A particle in a floor plan of five rectangles

A · ·
B C D
E · ·

The columns are 1, 2 and 4 wide, and the rows, from the top, 2, 3 and 3 high. Bound the lowest eigenvalue λ of the continuum −∇² in the lettered region, with ψ = 0 on its walls. Which shared edges matter most to the lower bound?

Bounds are rounded outwards (lower ones down, upper ones up). Gaps and losses come from the printed bounds.

Enlarging the region lowers λ, so the enclosing 7×8 box gives λ ≥ π²(1/49 + 1/64) ≥ 0.3556. Rounding it into a disc of the same area 26 also lowers it (Faber–Krahn), so λ ≥ 2.4048²π/26 ≥ 0.6987. Along a wall-to-wall chord of length ℓ, the kinetic energy is at least π²/ℓ² per unit probability. Summed over the axis-parallel chords through a point, 1/ℓ² is 1/64 + 1/49 = 113/3136 in B; 1/49 + 1/9 = 58/441 in C and D; 1/64 + 1 = 65/64 in A and E. So λ ≥ 113π²/3136 ≥ 0.3556.

The inscribed 7×3 rectangle BCD gives λ ≤ 58π²/441 ≤ 1.299.

Hersch's method gives each shared edge its own number p, and adds p∫ψ² over that edge to the energy on one side and −p∫ψ² on the other, which changes nothing in total. Each rectangle then separates into intervals with these Robin coefficients at their ends (∞ at walls), and λ is at least the lowest rectangle's level. The table gives each interval's two coefficients and its ground state, with rounded constants and coordinates measured within the rectangle, and adds up the exact levels, each rounded down.

rectangle | x ends: ground state | y ends: ground state | level ≥
A | (∞, ∞): sin(πx) | (−2.929, ∞): sinh(2.93(2−y)) | 9.8696 − 8.5788 = 1.2908
B | (∞, −0.807): sin(0.746x) | (2.929, 2.929): sin(0.857y + 0.28) | 0.5571 + 0.7350 = 1.2921
C | (0.807, −0.085): sin(0.440x + 0.50) | (∞, ∞): sin(πy/3) | 0.1938 + 1.0966 = 1.2904
D | (0.085, ∞): sin(0.440(4−x)) | (∞, ∞): sin(πy/3) | 0.1939 + 1.0966 = 1.2905
E | (∞, ∞): sin(πx) | (∞, −2.929): sinh(2.93y) | 9.8696 − 8.5791 = 1.2905

Hence λ ≥ 1.2904, set by C. Subdividing tightens this. Each row below uses the optimal p on its grid for the lower bound, and Rayleigh–Ritz with piecewise biquadratic functions for the upper one. Graded parts grow as 1:3:5:… from both ends.

parts per side | numbers p | functions | lower | upper | gap/upper | time
1 | 4 | 9 | 1.2905 | 1.3111 | 1.6% | 10 ms
2 equal | 28 | 57 | 1.2911 | 1.3032 | 0.93% | 20 ms
4 equal | 136 | 273 | 1.2925 | 1.2951 | 0.20% | 30 ms
8 equal | 592 | 1185 | 1.29337 | 1.29434 | 0.075% | 80 ms
8 graded | 592 | 1185 | 1.29383 | 1.29427 | 0.034% | 80 ms
16 graded | 2464 | 4929 | 1.29406 | 1.29418 | 0.0093% | 0.4 s

The certificate's 1.2904 closes 99.4% of the gap between Faber–Krahn's 0.6987 and the upper bound 1.29418.

The undivided rectangles give 1.290 with optimal p. Here one edge at a time is held at p = 0, a plain Neumann cut, and the others are re-optimized.

edge | size of its best p | λ ≥ | loss
B–C | 0.81 | 1.165 | 0.125
C–D | 0.09 | 1.250 | 0.040
A–B or B–E | 2.93 | 1.276 | 0.014

The largest p, 2.93 at A–B (tied with one other), isn't the most needed: its two rectangles hold 2.1% of the best trial state, and those of B–C hold 37%.